Which of P, Q, G, T1 and T2 are needed: 8 electrons in 8 orbitals of vinylsilane with its C1–C2–Si–H7 dihedral at 30°

Vinylsilane (C₂H₆Si, SMILES C=C[SiH3], with its heavy atoms numbered from the left), turned about its C2–Si bond so that the dihedral C1–C2–Si–H7 is 30° (from 121°). Bond lengths in Å: C1–C2 1.32; C2–Si 1.88; Si–H7, Si–H9 1.47. We keep 8 electrons in 8 atom-centred combinations of RHF/cc-pVDZ orbitals, and freeze the other 24. They are 1 = sp(C2→Si), 2 = sp(Si→C2), 3 = sp(Si→H7), 4 = s(H7), 5 = sp(Si→H9), 6 = s(H9), 7 = p(C1), 8 = p(C2).

H = Σ h_pq E_pq + ½ Σ (pq|rs)(E_pq E_rs − δ_qr E_ps), where E_pq = a_p†a_q + b_p†b_q, and a and b annihilate up and down electrons. Our bounds are for this finite model, defined by these rounded integrals, with h_pq = h_qp, (pq|rs) = (qp|rs) = (rs|pq) and all others zero. Repulsion integrals under 5 were replaced by their mean field. All energies are in millihartree.
h11 = −2816, h22 = −2452, h33 = −2345, h44 = −2236, h55 = −2332, h66 = −2210, h77 = −1828, h88 = −2430, h12 = −348, h13 = −3, h14 = −2, h15 = 2, h16 = −2, h17 = 1, h18 = 2, h23 = −149, h24 = −15, h25 = −128, h26 = −16, h27 = 2, h28 = −13, h34 = −307, h35 = −100, h36 = −8, h37 = 4, h38 = −37, h45 = −15, h46 = −12, h47 = −4, h48 = 16, h56 = −304, h58 = −34, h67 = 3, h68 = 14, h78 = −128
(11|11) = 774, (11|22) = 394, (11|33) = 283, (11|44) = 216, (11|55) = 283, (11|66) = 216, (11|77) = 305, (11|88) = 585, (22|22) = 453, (22|33) = 384, (22|44) = 286, (22|55) = 384, (22|66) = 286, (22|77) = 204, (22|88) = 310, (33|33) = 467, (33|44) = 395, (33|55) = 388, (33|66) = 286, (33|77) = 177, (33|88) = 236, (44|44) = 778, (44|55) = 286, (44|66) = 216, (44|77) = 162, (44|88) = 189, (55|55) = 468, (55|66) = 396, (55|77) = 166, (55|88) = 236, (66|66) = 779, (66|77) = 135, (66|88) = 189, (77|77) = 597, (77|88) = 335, (88|88) = 607
(12|12) = 18, (18|18) = 61, (23|23) = 45, (25|25) = 45, (28|28) = 6, (34|34) = 15, (35|35) = 47, (36|36) = 5, (45|45) = 5, (56|56) = 15, (78|78) = 7
(11|12) = 20, (11|13) = −17, (11|15) = −20, (11|23) = 27, (11|25) = 27, (11|34) = −7, (11|35) = −15, (11|45) = 5, (11|56) = −7, (11|78) = −22, (22|12) = 32, (22|23) = 26, (22|25) = 26, (33|23) = 24, (33|25) = −7, (33|34) = 24, (33|35) = 27, (44|23) = 22, (44|24) = −17, (44|25) = −14, (44|28) = 5, (44|34) = 22, (44|35) = 24, (44|45) = −19, (44|56) = −8, (55|23) = −7, (55|25) = 25, (55|35) = 27, (55|56) = 23, (66|23) = −14, (66|25) = 23, (66|26) = −17, (66|28) = 5, (66|34) = −8, (66|35) = 24, (66|36) = −19, (66|56) = 22, (66|58) = −5, (66|67) = 5, (77|13) = −6, (77|15) = −8, (77|23) = 19, (77|35) = −9, (77|56) = −6, (77|78) = −15, (88|12) = 5, (88|13) = −14, (88|15) = −16, (88|23) = 21, (88|25) = 20, (88|34) = −6, (88|35) = −11, (88|48) = 5, (88|56) = −6, (88|68) = 5, (88|78) = −16
(12|23) = 7, (12|25) = 7, (12|35) = −7, (13|25) = −5, (15|23) = −5, (17|18) = −7, (18|23) = 7, (18|25) = 7, (18|28) = 5, (23|34) = 5, (23|45) = −5, (23|56) = −6, (24|35) = −5, (25|34) = −6, (25|36) = −5, (25|56) = 6, (26|35) = −5, (28|35) = 5, (34|35) = 6, (35|36) = −5, (35|56) = 6

We want the energy E of the lowest singlet to within 0.7. In which order should the standard conditions be added, and which make others redundant? The variational 2-RDM (two-electron reduced density matrix) lower bound, or bootstrap, is a semidefinite program. Its unknowns are the one- and two-body moments (expectation values), and it minimizes ⟨H⟩ under conditions that the true state meets. The moments that it finds, the minimizer, need not be those of any state. They can be taken real, and averaged over spin rotations. They obey the sum rules ⟨N⟩ = 8, ⟨E_pq N⟩ = 8⟨E_pq⟩ and ⟨S²⟩ = 0, with ⟨b_p†a_q S₊⟩ = 0 since S₊ = Σ a_p†b_p annihilates a singlet. The usual conditions are ⟨O†O⟩ ≥ 0 for every O that removes two electrons (the P condition), adds two (Q) or moves one (G), and each splits into a singlet and a triplet block by the spin of O. We start with Q alone. We leave aside doublet T2, which is by far the largest block. At each step we try several further conditions, and keep the cheapest that meets the target, or else the cheapest that gains at least nine tenths as much as the best.

For orbital 1, say, α1 = a1†a1, β1 = b1†b1, α1′ = 1 − α1, n1 = E11, m1 = 2 − n1, q1 = n1 − 1, S1 is its spin, and s1 projects on single occupation. A configuration lists the number of electrons in each orbital. The upper bound comes from a trial state, here the lowest singlet eigenvector, at −12609.770. Its main configurations, with their weights rounded down, are 11111111 12.0%, 20111111 7.9%, 11021111 5.7%, 11110211 5.7%, 20021111 3.7%, 20110211 3.7%. Numbers are computed in floating point unless they are called proved. Proved bounds are rounded outwards. Unproved energies and gains can be off by 1 in their last digit, as we round them so that they add up. Working uses the printed numbers, an expectation value given without working uses the unrounded moments, and a 0 may be a small number rounded.

Step 1. Q alone gives −14821.402, which leaves a gap of 2211.632. We show a few of the moments, rounded, in units of 10⁻³. We mostly pick ones that differ a lot from the trial state's, or that a test below depends on.
moment | meaning | trial state | minimizer
q8 | excess electrons in p(C2) | 16 | −1559
s8 | p(C2) singly occupied | 676 | 2558
q5q8 | excess electrons in sp(Si→H9) times excess electrons in p(C2) | −8 | 2695
S5·S8 | spin correlation of sp(Si→H9) and p(C2) | −4 | −609
E53 | an electron from sp(Si→H7) to sp(Si→H9) | 62 | −1141
E87 | an electron from p(C1) to p(C2) | 924 | 1720
E87q1 | an electron from p(C1) to p(C2), times excess electrons in sp(C2→Si) | 239 | 1710
Against the trial state, the minimizer changes the terms of H that move no electrons by −2181.21. Among the others, it saves most on moving an electron from p(C1) to p(C2) (−365.52), then an electron from sp(Si→H7) to sp(Si→H9) (−113.24).

To find the numbered tests, we scan thousands of simple inequalities at the minimizer, and pick a few that it breaks, favouring short ones with a large estimated gain.

(1) This tests the amplitude for moving an electron from p(C1) to p(C2) with the P operators u = a1b7 and v = a1b8.
⟨u†u⟩ = ⟨α1β7⟩ = ⟨¼ + ¼ q1 + ¼ q7 + ¼ q1q7 − ⅓ S1·S7⟩ = 250 + ¼(776) + ¼(−169) + ¼(−385) − ⅓(−5) ≈ 307
⟨v†v⟩ = ⟨α1β8⟩ = ⟨¼ + ¼ q1 + ¼ q8 + ¼ q1q8 − ⅓ S1·S8⟩ = 250 + ¼(776) + ¼(−1559) + ¼(−1761) − ⅓(3) = −387, which is already impossible
⟨u†v⟩ = ⟨b8†b7α1⟩ = ⟨⅓ E87 + ⅓ E87q1 + ⅙ E17E81⟩ = ⅓(1720) + ⅓(1710) + ⅙(−1718) = 857
For O = u − v, ⟨O†O⟩ = 307 + (−387) − 2(857) = −1794, which is impossible. The trial state gives 43.

(2) This tests the spins and occupations of p(C2) with the G operators u = α8 and v = β8′.
⟨u†u⟩ = ⟨α8⟩ = ⟨½ + ½ q8⟩ = 500 + ½(−1559) = −279.5, which is already impossible
⟨v†v⟩ = ⟨β8′⟩ = ⟨½ − ½ q8⟩ = 500 − ½(−1559) = 1279.5
⟨u†v⟩ = ⟨α8 − α8β8⟩ = ⟨½ s8⟩ = ½(2558) = 1279
For O = u − v, ⟨O†O⟩ = −279.5 + 1279.5 − 2(1279) = −1558, which is impossible. The trial state gives 324.

Erdahl's T1 condition is ⟨O†O + OO†⟩ ≥ 0 for any sum O of products of three annihilators. The three-body terms cancel. T2 is like T1, but for products of a creator followed by two annihilators. Doublet or quartet limits O to that spin.
A condition's cost is its number of Lagrange multipliers: one for an equation or inequality, and r(r + 1)/2 for each spin block with r rows, which makes 6304 for P, Q and G. Its least eigenvalue is that of its matrix at the current minimizer, in the moments' units, with a row for each distinct product of operators. Its gain is the rise in the bound when we add it and solve again.
condition | cost | least eigenvalue | gain
singlet P | 666 | −2980 | 1595.111
triplet P | 406 | −999 | 1071.663
singlet G | 2080 | −11928 | 2188.436
triplet G | 2080 | −5965 | 1835.162
doublet T1 | 14196 | −2988 | 2194.501
quartet T1 | 1596 | −1000 | 1080.166
quartet T2 | 25200 | −5970 | 2180.807
We keep singlet G, and the gap falls to 23.196.

Step 2.
moment | meaning | trial state | minimizer
S2·S3 | spin correlation of sp(Si→C2) and sp(Si→H7) | 7 | 32
S2·S5 | spin correlation of sp(Si→C2) and sp(Si→H9) | 7 | 31
S3·S4 | spin correlation of sp(Si→H7) and s(H7) | −427 | −458
E81² | a pair from sp(C2→Si) to p(C2) | −10 | −22
E87n8 | an electron from p(C1) to p(C2), times electrons in p(C2) | 475 | 501

(3) The spin of s(H7) can couple to sp(Si→H7) only while that holds one electron, and S3·S4 is −¾ in a singlet and ¼ in a triplet. So S3·S4 ≥ −¾ s3.
⟨¾ s3 + S3·S4⟩ = ¾(599) + (−458) = −8.75, which is impossible. The trial state gives 3.7.

(4) This tests the amplitude for moving an electron from p(C1) to p(C2) with the T2 operators u = b7†a7a8 and v = b8†a7a8, writing (u,v) for ⟨u†v + vu†⟩.
(u,u) = ⟨α7β7′α8 + α7′β7α8′⟩ = ⟨½ s7 + ⅔ S7·S8⟩ = ½(691) + ⅔(−510) = 5.5
(v,v) = ⟨α7α8β8′ + α7′α8′β8⟩ = ⟨½ s8 + ⅔ S7·S8⟩ = ½(682) + ⅔(−510) = 1
(u,v) = ⟨b8†b7 − b8†b7α7 − b8†b7α8⟩ = ⟨−½ E87n8 + ½ E87m7⟩ = −½(501) + ½(462) = −19.5
For O = u + v, (O,O) = 5.5 + 1 + 2(−19.5) = −32.5, which is impossible. The trial state gives 10.5.

condition | cost | least eigenvalue | gain
singlet P | 666 | −52 | 6.876
triplet P | 406 | −4.4 | 2.159
triplet G | 2080 | −39 | 14.694
doublet T1 | 14196 | −57 | 20.096
quartet T1 | 1596 | −7.0 | 4.027
quartet T2 | 25200 | −46 | 20.311
The last addition has cut the gain of triplet P from 1071.663 to 2.159. We keep doublet T1, and the gap falls to 3.100.

Step 3. The unit is now 10⁻⁴.
moment | meaning | trial state | minimizer
S1·S4 | spin correlation of sp(C2→Si) and s(H7) | 50 | 135
S1·S6 | spin correlation of sp(C2→Si) and s(H9) | 54 | 141
S2·S6 | spin correlation of sp(Si→C2) and s(H9) | −82 | −168
E85 | an electron from sp(Si→H9) to p(C2) | 750 | 781
E53² | a pair from sp(Si→H7) to sp(Si→H9) | −32 | −74

condition | cost | least eigenvalue | gain
singlet P | 666 | −24 | 0.491
triplet P | 406 | −1.5 | 0.005
triplet G | 2080 | −54 | 1.550
quartet T1 | 1596 | −6.1 | 0.106
quartet T2 | 25200 | −20 | 1.087
We keep triplet G, and the gap falls to 1.550.

Step 4.
moment | meaning | trial state | minimizer
S3·S8 | spin correlation of sp(Si→H7) and p(C2) | −24 | −1
S4·S7 | spin correlation of s(H7) and p(C1) | −27 | −3
S5·S7 | spin correlation of sp(Si→H9) and p(C1) | 16 | −8
E32 | an electron from sp(Si→C2) to sp(Si→H7) | 682 | 688
E52 | an electron from sp(Si→C2) to sp(Si→H9) | 627 | 631
Against the trial state, the minimizer changes the terms of H that move no electrons by −1.96. Among the others, it saves most on moving an electron from sp(Si→C2) to sp(Si→H9) (−0.22), then an electron from sp(Si→C2) to sp(Si→H7) (−0.21), then an electron from sp(Si→H7) to sp(Si→H9) (−0.18).

condition | cost | least eigenvalue | gain
singlet P | 666 | −7.8 | 0.071
triplet P | 406 | −2.5 | 0.004
quartet T1 | 1596 | −2.7 | 0.039
quartet T2 | 25200 | −5.4 | 0.244
We keep quartet T2, and the gap falls to 1.306.

Step 5.
moment | meaning | trial state | minimizer
S1·S7 | spin correlation of sp(C2→Si) and p(C1) | −186 | −206
S3·S7 | spin correlation of sp(Si→H7) and p(C1) | 11 | −1
S4·S8 | spin correlation of s(H7) and p(C2) | 12 | 2
E32 | an electron from sp(Si→C2) to sp(Si→H7) | 682 | 687
E52 | an electron from sp(Si→C2) to sp(Si→H9) | 627 | 631

condition | cost | least eigenvalue | gain
singlet P | 666 | −7.3 | 0.118
triplet P | 406 | −2.7 | 0.004
quartet T1 | 1596 | −1.7 | 0.021
The last addition has raised the gain of singlet P from 0.071 to 0.118. We keep singlet P, and the gap falls to 1.188.

We stop here, at our limit of five steps.

The bound falls short of the target.

T2′ extends T2 by letting each of its two squares add its own single annihilators, on any of the same orbitals, to O.
We are left with singlet Q, triplet Q, singlet G, doublet T1, triplet G, quartet T2 and singlet P, which cost 45294 and leave 1.188. For comparison, P, Q and G leave 6.829, and all nine blocks leave 1.169. Adding all of T2′ to those, at a cost of 164856, would leave 0.075.

For the conditions that we kept, the Lagrange multipliers write H as a constant plus terms with nonnegative expectation values (a sum-of-squares certificate, too long to print). Rounding them and the trial state, checking in exact arithmetic and rounding the result outwards proves −12610.958 ≤ E ≤ −12609.769.
Evaluating the certificate in the trial state shows where the remaining gap is, rounded so as to add up: 0.037 in singlet Q, 0.391 in singlet G, 0.380 in doublet T1, 0.040 in triplet G, 0.306 in quartet T2 and 0.034 in singlet P. The other condition has under 0.001.